Stability against breakup of charges (−1, −1, +4, −1, −1) of masses (3, 3, 1, 1, 1) in a plane

Five point charges move in a continuous plane, with H = Σ pᵢ²/2mᵢ + Σᵢ<ⱼ qᵢqⱼ/rᵢⱼ and ħ = 1. Particles 1 to 5 have charges −1, −1, +4, −1, −1 and masses 3, 3, 1, 1, 1. E is the bottom of the spectrum, at zero total momentum, with identical particles symmetric in space. Labels such as 13 name groups of particles. Is there a bound state, and by how much?

All bounds are rounded outwards (lower ones down, upper ones up). Percentages come from the printed numbers and, except the first trial function's, are rounded down.

By the HVZ theorem the continuum starts at the lowest breakup into two fragments. A trial energy proves binding only against lower bounds on those. A fragment with no attraction counts as 0, and a pair with attraction −g/r and ν = 1/mᵢ + 1/mⱼ has −2g²/ν. Triples are bounded below by a verified local energy (Barta) or by their pairs, and quadruples by a splitting into triples. Upper bounds come from Gaussians or from their own breakups. Rounded outwards:
13, 23: g = 4, ν = 4/3, energy −24
34, 35: g = 4, ν = 2, energy −16
123: [−45.716, −45.541], at least 89% below its pair 13
134, 135, 234, 235: [−36.742, −36.614], at least 52% below its pair 13
345: [−28.540, −28.451], at least 77% below its pair 34
1234, 1235: [−54.883, −53.146]
1345, 2345: [−46.137, −44.926]

The breakups, up to symmetry, are:
fragments | their charges | energy
1234 + 5 | +1, −1 | [−54.883, −53.146]
123 + 45 | +2, −2 | [−45.716, −45.541]
1345 + 2 | +1, −1 | [−46.137, −44.926]
134 + 25 | +2, −2 | [−36.742, −36.614]
345 + 12 | +2, −2 | [−28.540, −28.451]
145 + 23 | −3, +3 | −24
124 + 35 | −3, +3 | −16
1245 + 3 | −4, +4 | 0
The lowest is 1234 + 5. If the lowest breakup has oppositely charged fragments, their 1/r tail binds them. Here every breakup is of that type. So the system is bound whatever a trial function gives.

A first trial function is exp(−Σ aᵢⱼrᵢⱼ²), with a₁₃ = a₂₃ = 11, a₃₄ = a₃₅ = 1.6 and the rest zero. Its kinetic energy is Σaν ≈ (2 × 11 × 4/3 + 2 × 1.6 × 2) ≈ 35.7. Each ⟨1/r⟩ is √(2π/Ω), where Ω is the pair's resistance in a network of conductances aᵢⱼ: Ω₁₂ = 0.1818, Ω₁₃ = Ω₂₃ = 0.09091, Ω₁₄ = Ω₁₅ = Ω₂₄ = Ω₂₅ = 0.7159, Ω₃₄ = Ω₃₅ = 0.6250, Ω₄₅ = 1.250. The potential energy is 5.879 − 8 × 8.314 + 4 × 2.963 − 8 × 3.171 + 2.242 ≈ −71.9. The total, about −36.2, is 34% short of −54.883.

Sums of such Gaussians, symmetrized and with every aᵢⱼ locally optimized as a random search adds terms, under a growing cap on their widths, give in ball arithmetic the upper bounds U. Margins are relative, and rounded down.
Gaussians | U | margin below −54.883 | below −53.146 (no proof) | seconds
1 | −46.7 | −15.0% | −12.2% | 0.04
4 | −55.2 | 0.577% | 3.86% | 0.2
12 | −56.6 | 3.12% | 6.49% | 0.9
35 | −57.033 | 3.91% | 7.31% | 3.0
100 | −57.090 | 4.02% | 7.42% | 9.8
300 | −57.097 | 4.03% | 7.43% | 55

U first passes −54.883 with four Gaussians. The system is bound, by at least 2.21. A separate splitting of H into triples gives E ≥ −61.32, so the binding energy is at most 8.18.

In the last trial state (⟨1/r⟩ is rounded so as to raise the energy, and ⟨r⟩ is uncertified):
pairs | qᵢqⱼ | ⟨1/r⟩ | ⟨r⟩ | ⟨r⟩ of the pair alone
12 | +1 | 8.1723 | 0.200 | –
13, 23 | −4 | 12.037 | 0.164 | 0.167
14, 15, 24, 25 | +1 | 4.7971 | 0.369 | –
34, 35 | −4 | 6.0747 | 0.347 | 0.250
45 | +1 | 3.3406 | 0.505 | –